Certified correlations of the spin-½ Heisenberg double comb

Each cell n ∈ ℤ has spins aₙ, bₙ and cₙ of length ½ (ħ = 1), and

H = Σₙ [bₙ·bₙ₊₁ + aₙ·bₙ + bₙ·cₙ].

Bound the mean of O = bₙ·bₙ₊₁, averaged over n, in every ground state, and then other correlations.

Bounds, including those on probabilities, are rounded outwards (lower ones down, upper ones up). Widths and probabilities come from the printed bounds.

The spectrum of O runs from −0.75 to 0.25. A matrix-product state of bond dimension χ = 48 has energy at most U = −1.1344 per cell. A ground state of H is a trial state for H + tΣₙO, so if that operator's energy is at least L(t), then t⟨O⟩ ≥ L(t) − U.

For t = 1, that operator is the sum of the translates of

K = 2 b₁·b₂ + a₁·b₁ + b₁·c₁.

The cluster also holds a₂, which this operator leaves free but the sectors count. The sectors of K begin at −(3 + √17)/4 ≈ −1.781 for total spin ½, −(3 + √17)/4 ≈ −1.781 for 3/2 and 1 for 5/2. So ⟨O⟩ ≥ (−1.781 + 1.1344)/1 ≥ −0.647.

For t = −1, take

K = a₁·b₁ + b₁·c₁.

The cluster also holds a₂ and b₂, which this operator leaves free but the sectors count. The sectors of K begin at −1 for total spin ½, −1 for 3/2 and 0.5 for 5/2. So ⟨O⟩ ≤ (−1 + 1.1344)/(−1) ≤ −0.134.

Averaged over translations, any state's density matrix on the consecutive sites a₁, b₁, c₁, a₂, b₂, c₂, a₃, b₃, c₃, a₄, b₄ (written a₁…b₄) has equal marginals on its first and last eight spins. Minimizing the energy over all such matrices, at round values of t picked with hindsight from the optimization below, gives:

t | L(t) | ⟨O⟩
−1 | −1.001 | ≤ −0.133
−0.5 | −1.050 | ≤ −0.168
−0.2 | −1.1017 | ≤ −0.163
0.2 | −1.1956 | ≥ −0.306
0.5 | −1.282 | ≥ −0.296
1 | −1.448 | ≥ −0.314

With t optimized for each side, and shown rounded, the interval closes as follows. Each row rests on separate certificates, which are not printed. Widths are fractions of the operator's spectral range.

best cluster tried of each length, by L(0) | L(0) | best t (lower, upper) | ⟨O⟩ | width | time
b₁…b₂ | −1.617 | 3.5, −3.5 | −0.699 to 0.199 | 90% | 0.3 s
a₁…b₂ | −1.25001 | 1.29, −0.82 | −0.643 to −0.139 | 50% | 0.06 s
a₁…c₂ | −1.25001 | 1.29, −0.82 | −0.643 to −0.139 | 50% | 0.07 s
b₁…b₃ | −1.173 | 0.863, −0.63 | −0.365 to −0.147 | 22% | 0.1 s
a₁…b₃ | −1.166 | 0.82, −0.537 | −0.365 to −0.155 | 21% | 0.2 s
a₁…c₃ | −1.152 | 0.47, −0.40 | −0.327 to −0.169 | 16% | 0.3 s
a₁…a₄ | −1.148 | 0.4142, −0.366 | −0.308 to −0.172 | 14% | 1 s
a₁…b₄ | −1.146 | 0.3939, −0.34 | −0.293 to −0.173 | 12% | 2 s

Without any U, a₁…b₄ allows −0.501 to 0.25; with U = −0.74999 (χ = 1), −0.484 to 0.171; with U = −1.105 (χ = 2), −0.342 to −0.115; with U = −1.123 (χ = 4), −0.317 to −0.146; with U = −1.1324 (χ = 8), −0.298 to −0.168.

The same method bounds other means. The last two columns, from the density matrix that gives L(0) and from the trial state, are uncertified.

operator | spectral range | proved on a₁…b₄ | width | at L(0) | trial state
bₙ·bₙ₊₁ | 1 | −0.293 to −0.173 | 12% | −0.235 | −0.218
aₙ·bₙ | 1 | −0.527 to −0.378 | 15% | −0.455 | −0.458
cₙ·aₙ₊₁ | 1 | −0.387 to −0.194 | 19% | −0.292 | −0.262
aₙ·cₙ | 1 | 0.233 to 0.25 | 1.7% | 0.250 | 0.250
bₙ·aₙ₊₁ | 1 | 0.164 to 0.230 | 6.6% | 0.203 | 0.186
cₙ·aₙ₊₂ | 1 | 0.104 to 0.220 | 12% | 0.187 | 0.146
bₙ·aₙ₊₂ | 1 | −0.230 to −0.076 | 15% | −0.158 | −0.115
bₙ·bₙ₊₂ | 1 | 0.057 to 0.189 | 13% | 0.136 | 0.093
cₙ·aₙ₊₃ | 1 | −0.387 to −0.056 | 33% | −0.292 | −0.124

These averages over n have consequences. The spins aₙ and bₙ are entangled for at least some n, as −0.378 < −0.25, the limit for separable states, and form a singlet with mean probability 62.8 to 77.7%.